Two qubits with XY exchange, and one mode with transverse coupling

With Pauli matrices X, Y, Z and an untruncated oscillator a, in units of a's quantum,
H = 0.5(X₁X₂ + Y₁Y₂) + a†a + 0.5(X₁ − X₂)(a + a†).
Bound the ground energy E from below, by sums of squares and by constraints on the ground state's moments.

Bounds are rounded outwards (lower ones down, upper ones up). Gaps and percentages come from the printed numbers, unless stated otherwise.

H is real and commutes with X₁X₂, Y₁Y₂(−1)^(a†a) and the relabelling (2 → 1, 1 → 2, a → −a). A Ritz state with up to 12 quanta gives E ≤ −1.64794, which is S ≈ 0.648 below the uncoupled level at −1.000. Dropping the square A†A with A = 0.5(X₁ − X₂) + a leaves −0.5 + X₁X₂ + 0.5Y₁Y₂, so E ≥ −2.0000, a gap of 0.54 S.

Any other squares A†A may be dropped too, if what remains acts on the qubits alone. Letting A combine a, a† and qubit operators of the same symmetry gives −1.7417, closing 73% of that gap. Further terms in A, the best pair first, with the runners-up in brackets:
Y₁Y₂a and Y₁Y₂a†: −1.6754, 92% closed (in their place, the pair with Z₁Z₂a would reach about −1.6754 and that with X₁X₂a −1.7417).

Rounded, such a certificate is H = R + Σ Qᵢⱼvᵢ†vⱼ, with Q positive semidefinite and given by its lower triangle:
v = (X₁ − X₂, i(Y₁Z₂ − Z₁Y₂), a, a†, Y₁Y₂a, Y₁Y₂a†),
Q = [0.14; −0.071, 0.14; 0.217, −0.033, 0.467; 0.033, −0.033, 0, 0.033; −0.033, 0.217, 0.032, 0, 0.467; −0.033, 0.033, 0, −0.032, 0, 0.033].
Expanding reproduces H's terms with oscillators, here up to adjoints and relabelling:
X₁a: 0.217 + 0.033 + 0.217 + 0.033 = 0.5
a†a: 0.467 + 0.033 + 0.467 + 0.033 = 1
iY₁Z₂a: 0.033 − 0.033 + 0.033 − 0.033 = 0
Y₁Y₂a†a: 2·0.032 − 2·0.032 = 0
What remains is R = −0.626 + 1.06X₁X₂ + 0.28Y₁Y₂ − 0.284Z₁Z₂, whose lowest eigenvalue gives E ≥ −1.69. This short version closes 88% of the first gap.

Allowing every A that is linear in the oscillator is the same as minimizing ⟨H⟩ over moments of degree 2 with all ⟨A†A⟩ ≥ 0, and gives −1.6754. An eigenstate also has ⟨[H, O]⟩ = 0, which that optimum violates. For example, with shares from unrounded bounds:
[H, X₁a] = −0.5 + 0.5X₁X₂ − X₁a − iZ₁Y₂a has the mean 0.080. Imposed alone, it closes 21% of what is left.
[H, iY₁Z₂a] = −0.5(Y₁Y₂ + Z₁Z₂) − X₂a − iY₁Z₂a − Y₁Y₂a² − Y₁Y₂a†a − Z₁Z₂a² − Z₁Z₂a†a has the mean 0.080. Imposed alone, it closes 1.0% of what is left.
A ground state has ⟨O†[H, O]⟩ ≥ 0 as well, since O cannot lower its energy. One case limits the fourth moment:
O = a²: ⟨X₁a†²a − X₂a†²a + 2a†²a²⟩ ≤ 0.

In the table O runs over the products whose commutator fits the degree, and ⟨Oᵢ†[H, Oⱼ]⟩ is a positive matrix.
constraints | moments | lower bound | gap/S | time
degree 2: squares | 13 | −1.6754 | 0.042 | 10 ms
and [H, O] | 13 | −1.6627 | 0.023 | 10 ms
and O†[H, O] | 13 | −1.6627 | 0.023 | 40 ms
degree 4: squares alone | 29 | −1.6754 | 0.042 | 30 ms
and O†[H, O] for O = a² | 29 | −1.6502 | 0.0035 | 20 ms
and [H, O] | 29 | −1.6491 | 0.0018 | 30 ms
and O†[H, O] | 29 | −1.64817* | 3.5e-4 | 70 ms
*Proved, but the solver was too inaccurate to tell whether these constraints give more.
Squares of degree 4 alone gain nothing, as their quartic terms cannot cancel. The solver's residuals are bounded with the ground state's ‖aᵏψ‖ ≤ 1, which follows from taking those powers for O. Maximizing ⟨H⟩ under the last row's constraints gives E ≤ −1.64735 with no trial state.

With ⟨H⟩ held below the Ritz bound, the sixth row encloses these moments of the equal mixture of ground states:
moment | first row's optimum (uncertified) | proved
⟨X₁X₂⟩ | −1.000 | [−1.000, −0.998]
⟨Y₁Y₂⟩ | −0.463 | [−0.457, −0.450]
⟨X₁a⟩ | −0.849 | [−0.803, −0.797]
⟨a²⟩ | 0.849 | [0.797, 0.803]
⟨a†a⟩ | 0.754 | [0.674, 0.682]